71 electrons with spin and two valleys in a two-dimensional parabolic dot

N = 71 electrons with spin and two valleys have H = Σ½(pᵢ² + rᵢ²) + ΣV(rᵢⱼ) on ℝ², in oscillator units, with V = 0.5/r for each of 2485 pair distances r. E is the ground-state energy.

Bounds are rounded outwards (lower ones down, upper ones up). Gaps come from the printed numbers.

Filling shells gives 4 × 1 + 8 × 2 + 12 × 3 + 16 × 4 + 20 × 5 + 11 × 6 = 286 for V = 0, of which 285 is internal. Keeping fractions x of the internal kinetic energy and y of the trap leaves 285√(xy).

Tangent: convexity in r² gives 1/r ≥ 3/(2 × 3.75) − r²/(2 × 3.75³). Over 2485 pairs that uses 71 × 0.5/3.75³ = 0.67319 of the trap, so E ≥ 1 + 285√0.32681 + 1863.75/3.75, at least 660.92.

Pairs: give them 0.1 of the kinetic energy and 0.7 of the trap, as 0.2p²/71 + 0.7r²/142 + 0.5/r each. Its levels are certified to be at least 0.2090 if even and 0.2092 if odd, and the Young diagram [4¹⁷,3] allows the most even pairs, (2485 − 490)/2 = 997.5. So E ≥ 1 + 285√(0.9 × 0.3) + 997.5 × 0.2090 + 1487.5 × 0.2092 ≥ 668.75. Giving them everything, as Hall and Post do, yields 632.23.

Onsager: centre a countercharge 71 on the centre of mass, ρ = 0, with surface density ∝ √(4.8² − ρ²). In the plane its potential is at least 53.25π(1 − ρ²/46.08)/4.8, and its self-energy is 1512.3π/4.8. Spreading each electron on a sphere of radius 4.8/√213 costs at most √213/4.8. As field energy is positive, ΣV + 0.75634 × ½Σρᵢ² ≥ 0.5 × (1484.697 − 215.877) up to rounding, so E ≥ 1 + 285√0.24366 + 634.410, at least 776.09.

From above, average the C(24, 11) determinants of least quanta at internal frequency Ω. By relative quanta q, with 1/r in units of √(πΩ/2):
q | pairs | ⟨1/r⟩ | product
0 | 237.037 | 1 | 237.037
1 | 515.588 | 1/2 | 257.794
2 | 325.601 | 1/2 | 162.801
3 | 493.335 | 3/8 | 185.001
4 | 249.006 | 3/8 | 93.377
5 | 317.670 | 5/16 | 99.272
6 | 134.185 | 5/16 | 41.933
7 | 138.336 | 35/128 | 37.826
8 | 43.542 | 35/128 | 11.906
9 | 27.463 | 63/256 | 6.758
10 | 3.237 | 63/256 | 0.797
The sum is 1134.502, so the energy is 1 + 142.5(Ω + 1/Ω) + 710.944√Ω, and Ω = 0.46 gives E ≤ 858.52.

Relative to the shift 858.52 − 286, the gaps are 35% for the tangent, 33% for pairs and 14% for Onsager, so 776.09 ≤ E ≤ 858.52.

For other N:
N | free | tangent point | tangent bound | radius | Onsager | Ω | upper
35 | 100 | 3.05 | 208.59 | 3.95 | 231.77 | 0.51 | 266.44
70 | 280 | 3.75 | 645.79 | 4.8 | 757.61 | 0.46 | 838.61
72 | 292 | 3.8 | 676.13 | 4.85 | 794.82 | 0.46 | 878.60
142 | 800 | 4.6 | 2048.83 | 5.95 | 2512.67 | 0.42 | 2702.31